Particular solutions in a convex pentagon

The vertices are A(0, 0), B(3, 0), C(8, 3), D(8, 4) and E(5, 5), anticlockwise. Enclose the lowest eigenvalues of the continuum −∇² with hard walls.

Bounds are rounded outwards (lower ones down, upper ones up), and the relative error ε is rounded up.

In polar coordinates about a corner, with θ = 0 on the next side and continuous across the polygon, write [ν] = J_ν(1.24r) sin νθ. If ν is a multiple of 180°/angle, this vanishes on both adjacent sides. The sum u of the terms below solves −∇²u = 1.24²u exactly, and is fitted to be small on the walls. Every fit starts from an accurate finite-element estimate of the level.

corner | angle | terms | r, θ at (5, 3) | value there
A | 45° | −0.21[4] | 5.831, 31.0° | −0.017
B | 149.04° | 0.05[1.208] + 0.14[2.416] + 0.03[3.623] | 3.606, 25.3° | 0.052
C | 120.96° | −0.16[4.464] | 3.000, 90.0° | −0.018
D | 108.43° | −0.05[1.660] − 0.12[3.320] | 3.162, 36.9° | −0.051
E | 116.57° | 1.9[1.544] + 0.97[3.088] + 1.06[4.633] | 2.000, 45.0° | 1.036

side | u at its midpoint, corner by corner | proved bound on its size along the side
AB | 0.0126 − 0.0081 − 0.0095 = −0.0050 | 0.017
BC | −0.0257 + 0.0200 + 0.0044 = −0.0013 | 0.014
CD | 0.0115 − 0.0074 + 0.0145 = 0.0186 | 0.020
DE | 0.0339 − 0.0335 + 0.0028 = 0.0032 | 0.014
EA | 0.0228 − 0.0435 + 0.0188 = −0.0019 | 0.014

On the disc of radius 1.4 about (5, 3), the angular mean of u is 1.002 J₀(1.24r), whose square integrates to 1.002²π×1.4²(J₀² + J₁²), with J₀ = 0.377 and J₁ = 0.580 at the rim. So ‖u‖ ≥ 1.71. Then ε = (wall maximum)√area/‖u‖ ≤ 0.020√18.5/1.71 ≤ 0.051, and Moler–Payne puts a level between 1.24²/(1 ± ε), in [1.46, 1.63]. It is λ₁, since finite elements prove λ₂ ≥ 2.38. Longer sums, with the wavenumber refitted, give:

terms | relative error ε | lower | upper | time
16 | 0.038 | 1.47 | 1.60 | 0.1 s
24 | 0.0018 | 1.5321 | 1.5377 | 0.2 s
32 | 0.00022 | 1.53455 | 1.53524 | 0.2 s
40 | 1.4×10⁻⁵ | 1.534871 | 1.534915 | 0.4 s
48 | 2.5×10⁻⁶ | 1.5348895 | 1.5348973 | 0.5 s

With one corner left out and all 32 terms placed at the others, ε is 0.019 without E (ν = 1.544), 0.016 without B (ν = 1.208), 0.0086 without C (ν = 1.488), 0.0036 without D (ν = 1.660) and 0.00048 without A (ν = 4).

Higher levels are enclosed in the same way, and numbered by finite-element bounds on their neighbours.

level | the one before ≤ | the next ≥ | ε, 48 terms | enclosure
2 | 1.54 | 3.48 | 1.5×10⁻⁵ | 2.403537 to 2.403610
3 | 2.41 | 4.64 | 1.7×10⁻⁵ | 3.51947 to 3.51960
4 | 3.52 | 5.20 | 6.8×10⁻⁵ | 4.70018 to 4.70083